Quantum Max Cut on an elongated square pyramid

On 9 qubits, hᵢⱼ = (1 − SWAPᵢⱼ)/2 projects on a singlet. Bound the top eigenvalue λ of Σ hᵢⱼ over the 16 edges 1–2, 1–4, 1–5, 1–9, 2–3, 2–6, 2–9, 3–4, 3–7, 3–9, 4–8, 4–9, 5–6, 5–8, 6–7, 7–8.

Bounds are rounded outwards (lower ones down, upper ones up). Percentages come from the printed bounds, and the share of λ that the matching achieves is rounded down.

Any state's score bounds λ from below. A maximum cut, {1,3,6,8,9} | {2,4,5,7}, misses 1–9, 3–9, and scores 14/2 as a product state. Singlets on the matching 1–9, 2–6, 3–7, 4–8 leave 1/4 on the other edges, and score 4 + 12/4 = 7.

From above, a star of d edges has Σh ≤ (d+1)/2, so the positive parts of 2⟨h⟩ − 1 form a fractional matching. Its dual, yᵢ + yⱼ ≥ 1 with y = 1/2 on every vertex, gives λ ≤ (16 + 4.5)/2 = 10.25.

Squares of Hermitian operators are nonnegative, and expand by h² = h and {hᵢⱼ, hᵢₖ} = (hᵢⱼ + hᵢₖ − hⱼₖ)/2. Images are under the 8 symmetries generated by (2 4)(6 8) and (1 2)(3 4)(5 6)(7 8).
  (5 − 2(h₁₂ + h₁₄ + h₁₅) − 3h₁₉)² = 25 − 9(h₁₂ + h₁₄ + h₁₅) − 12h₁₉ − 2(h₂₄ + h₂₅ + h₄₅) − 3(h₂₉ + h₄₉ + h₅₉), weight 2, 4 images
  (2 − (h₁₅ + h₅₆ + h₅₈))² = 4 − 2(h₁₅ + h₅₆ + h₅₈) − 0.5(h₁₆ + h₁₈ + h₆₈), weight 9, 4 images
The weighted sum is ≥ 0, with constant 4×2×25 + 4×9×4 = 344. Dropping non-edges, each coefficient of −h should reach 36:
  1–2, 1–4, 2–3, 3–4: 2×2×9 = 36
  1–5, 2–6, 3–7, 4–8: 2×9 + 9×2 = 36
  1–9, 2–9, 3–9, 4–9: 2×12 + 2×2×3 = 36
  5–6, 5–8, 6–7, 7–8: 2×9×2 = 36
So λ ≤ 344/36 < 9.5556.

Diagonalization certifies 8.91324 ≤ λ ≤ 8.91325. Measured from the lower end, the stars are 15% off and these squares 7.2%. At level k of a hierarchy, a semidefinite program finds the best sum of squares of degree-k polynomials in Paulis or swaps:
  Pauli level 1 (9 moments): λ ≤ 13.3119, 49% off
  swap level 1 (73 moments): λ ≤ 9.0978, 2.1% off
  Pauli level 2 (73 moments): λ ≤ 9.0195, 1.2% off
  swap level 1 plus products of two edges (245 moments, 0.3 s): λ ≤ 8.91325, <0.001% off

Uncertified ⟨h⟩ at swap level 1 (in brackets, the top eigenstate), for one edge of each symmetry class: 0.59 (0.63) on 1–2, 0.67 (0.67) on 1–5, 0.38 (0.30) on 1–9, 0.64 (0.63) on 5–6. The relaxation puts 12.149 on the 36 pairs within {1…9}, where a total spin ≥ 1/2 allows (9 − 1)(9 + 3)/8 = 12. That constraint alone gives 9.0292, closing 37% of the gap.

Total spin 9/2 scores 0. For each lower total spin S, the top eigenvalue, and its bound from swap level 1 with ⟨hS²⟩ = S(S+1)⟨h⟩ imposed:
  S = 7/2, irrep [8,1], dimension 9 − 1 = 8: x/2 ≈ 3.309, where x² − 11x + 29 = 0; bound 3.310
  S = 5/2, irrep [7,2], dimension 36 − 9 = 27: x/2 ≈ 5.970, where x³ − 27x² + 233x − 635 = 0; bound 6.062
  S = 3/2, irrep [6,3], dimension 84 − 36 = 48: 7.827; bound 7.958
  S = 1/2, irrep [5,4], dimension 126 − 84 = 42: 8.913; bound 9.030
Only S = 1/2 has a bound reaching λ.

By the printed squares alone, the matching achieves 7/9.5556 ≥ 73.2% of λ.